Bottom of the lowest band, from local energies, in a simple cubic lattice with space group Pa3̄

A particle in the infinite continuum has H = −∇² + V, where

V = −2.5 C₁ − 0.3 C₂
C₁ = cos x cos y cos z
C₂ = cos(2x + y) − cos(2x − y) + cyclic

Lengths are in units of a/2π and energies of (2πħ/a)²/2m, for a cube of side a. Reciprocal vectors G = (h, j, l) have integer entries, and |G|² = h² + j² + l². Bound the least energy E₀, which is measured from V's mean. “+ cyclic” adds the two images, under x → y → z → x, of all the terms before it in its sum.

Bounds and percentage ranges are rounded outwards (lower limits down, upper ones up). Percentages come from the printed numbers.

Term by term V ≥ −(2.5×1 + 0.3×6) = −4.3, and subdividing the cell proves V ≥ v = −2.51. To improve on E₀ ≥ −2.51, write H = (∇ + ∇S)†·(∇ + ∇S) + ε, with S real and periodic. Here ε = V + ∇²S − |∇S|² is the local energy of exp(−S). The first term is nonnegative and annihilates exp(−S), so min ε ≤ E₀ ≤ max ε (Barta).

Build S from C₁ and C₂. Each symmetrized wave C below has −∇²C = tC, so its coefficient in ∇Cᵢ·∇Cⱼ is that in CᵢCⱼ times (tᵢ + tⱼ − t)/2.

wave | t | size at most
C₁ | 3 | 1
C₂ | 5 | 6
C₃ = cos 2x + cos 2y + cos 2z | 4 | 3
C₄ = sin 2x cos y sin z + cyclic | 6 | 3
C₅ = cos(2x + 2y) + cos(2x − 2y) + cyclic | 8 | 6
C₆ = cos 2x cos 2y cos 2z | 12 | 1
C₇ = sin 3x sin 2y cos z + cyclic | 14 | 3
C₈ = cos 3x sin y sin 2z + cyclic | 14 | 3
C₉ = cos 4x + cos 4y + cos 4z | 16 | 3
C₁₀ = cos(4x + 2y) + cos(4x − 2y) + cyclic | 20 | 6

C₁² = 1/8 + (1/8) C₃ + (1/16) C₅ + (1/8) C₆, so |∇C₁|² = 3/8 + (1/8) C₃ − (1/16) C₅ − (3/8) C₆
C₁C₂ = −(1/2) C₄ − (1/2) C₇, so ∇C₁·∇C₂ = −(1/2) C₄ + (3/2) C₇
C₂² = 3 − C₃ + 4 C₄ − 4 C₈ − C₉ + (1/2) C₁₀, so |∇C₂|² = 15 − 3 C₃ + 8 C₄ + 8 C₈ + 3 C₉ − (5/2) C₁₀

For S = s₁C₁ + s₂C₂, ε has mean −0.375 s₁² − 15 s₂², and its terms include C₁ times −2.5 − 3 s₁ and C₂ times −0.3 − 5 s₂.

The coefficients −5/6 and −0.06 would make ∇²S cancel V. Tuned for a term-by-term estimate, S = −0.76 C₁ − 0.06 C₂ gives
ε = −0.2706 − 0.22 C₁ − 0.0614 C₃ + 0.0168 C₄ + 0.0361 C₅ + 0.2166 C₆ − 0.1368 C₇ − 0.0288 C₈ − 0.0108 C₉ + 0.009 C₁₀.
The waves add up to at most 1.4710 in size, so E₀ ≥ −1.742.

Tuned for the true minimum, S = −0.69 C₁ − 0.048 C₂ gives
ε = −0.2130975 − 0.43 C₁ − 0.06 C₂ − 0.0526005 C₃ + 0.014688 C₄ + 0.02975625 C₅ + 0.1785375 C₆ − 0.09936 C₇ − 0.018432 C₈ − 0.006912 C₉ + 0.00576 C₁₀.
Subdivision proves −0.623 ≤ ε ≤ 0.44 everywhere.

Since min ε is concave in S, it can be maximized numerically, and then proved by subdivision. The listed waves join S in order of their terms' sizes in the last ε above. The shortfall is measured from the upper end of −0.3142 ≤ E₀ ≤ −0.3141, which Ritz's method and a Schur complement give in 599 fully symmetric functions (the ground state is positive, so it has that symmetry).

waves in S | rounded coefficients of C₁, C₂ | E₀ ≥ | relative shortfall | time
C₁ and C₂ | −0.68, −0.048 | −0.623 | 98% | 0.3 s
+ C₅, C₇ | −0.76, −0.052 | −0.528 | 68% | 5.0 s
+ C₃, C₆, C₈ | −0.80, −0.057 | −0.374 | 19% | 0.6 s
+ C₄, C₉, C₁₀ | −0.81, −0.056 | −0.367 | 17% | 0.7 s
+ 10 more from the previous row's ε | −0.83, −0.058 | −0.325 | 3.5% | 1.2 s

Add one wave to C₁ and C₂ and optimize again, for six of the eight others. C₃ with a rounded coefficient of −0.031 gives E₀ ≥ −0.551 (removing 23% of the shortfall), C₄ with 0.012 gives −0.611 (3.9%), C₅ with 0.0043 gives −0.567 (18%), C₆ with 0.012 gives −0.531 (30%), C₇ with −0.0047 gives −0.613 (3.2%) and C₈ with 0.0066 gives −0.606 (5.5%).

Second-order perturbation theory gives −2.5²×(1/8)/3 − 0.3²×3/5 ≈ −0.3144167, which is provably too low, by 0.068% to 0.11% of |E₀|.